Frustrating spins 1 on a centred triangle

All 4 sites have spin s = 1. H = Σ J Sᵢ·Sⱼ over 6 bonds:
J = 2 on 2–3, 2–4
J = 1 on 1–2
J = x on 1–3, 1–4, 3–4
As x rises from 0, bound the first point x* at which the ground state's total spin changes.

Bounds are rounded outwards (lower ones down, upper ones up), and the intercepts and slopes of the states' lines are rounded up. Percentages come from the printed bounds.

Write H = A + xB. For x ≤ 0, Lieb–Mattis applies to the sublattices {1,3,4} and {2}, of spins 3×1 = 3 and 1, so S = 2. Let E be the lowest energy with S = 2, and F that of the other 4 sectors. Certified diagonalization (<0.1 s) gives, at x = 0:
S | multiplets | energy ≥ | slope ⟨B⟩ ≤
0 | 3 | −5.001 | −1.999
1 | 6 | −5.733 | −0.133
2 | 6 | −6.796 | 2.920
3 | 3 | −1.829 | 2.915
4 | 1 | 4.999 | 3.001

Split B into solvable pieces, with S(…) summing spins:
  0.5 S(1,3,4)² ≥ 0
Subtract the squares' s(s+1) terms, 1.5×2 = 3. So B ≥ −3. By Weyl, F ≥ −5.733 − 3x while E's state at x = 0 gives E ≤ −6.795 + 2.92x, so x* ≥ 1.062/5.92 ≥ 0.179.

E and F are concave, so they lie above their chords and below their states' lines ⟨A⟩ + x⟨B⟩. The spin holds while one of E's lines is under F's chords, and has changed once one of F's lines is under E's chords. A coarse scan first finds the spin changed at x = 0.5, so start there.
x = 0.5: E ≥ −5.354 with line −6.77 + 2.833x, and F ≥ −6.001 (S = 0) with line −4.999 − 1.999x.
  −6.77 + 2.833x minus F's chord is −1.037 at 0 and 0.6475 at 0.5, so x* ≥ 0.5×1.037/1.6845 ≥ 0.307.
  S = 1's line from x = 0, −5.732 − 0.133x, minus E's chord is 1.064 at 0 and −0.4445 at 0.5, so x* ≤ 0.5×1.064/1.5085 ≤ 0.353.
x = 0.33: E ≥ −5.84 with line −6.787 + 2.874x, and F ≥ −5.786 (S = 1) with line −5.72 − 0.196x.
  [0, 0.33] is safe: at worst, at 0.33, −5.838 < −5.786.
  −6.787 + 2.874x minus F's chord is −0.05258 at 0.33 and 0.651 at 0.5, so x* ≥ 0.33 + 0.17×0.05258/0.70358 ≥ 0.3427.
  −5.72 − 0.196x minus E's chord is 0.05532 at 0.33 and −0.464 at 0.5, so x* ≤ 0.33 + 0.17×0.05532/0.51932 ≤ 0.3482.
x = 0.35: E ≥ −5.7817 with line −6.7859 + 2.8694x, and F ≥ −5.7897 (S = 1) with line −5.7192 − 0.2011x.
  −6.7859 + 2.8694x minus F's chord is −0.052998 at 0.33 and 0.00809 at 0.35, so x* ≥ 0.33 + 0.02×0.052998/0.061088 ≥ 0.3473.
  −5.7192 − 0.2011x minus E's chord is 0.054437 at 0.33 and −0.007885 at 0.35, so x* ≤ 0.33 + 0.02×0.054437/0.062322 ≤ 0.3475.

So 0.3473 ≤ x* ≤ 0.3475. The width is 0.058% of the lower end, and Weyl's bound reached 52% of that end. To first order in x, S = 1 would cross at (−5.733 + 6.796)/(2.92 + 0.133) ≈ 0.348. Classical spins start to cant near 0.400. Further diagonalization finds a ground state with S = 1 at x = 0.349; S = 0 at x = 0.5, 1, 1.5, 2 and 3; S = 1 at x = 5 and 10.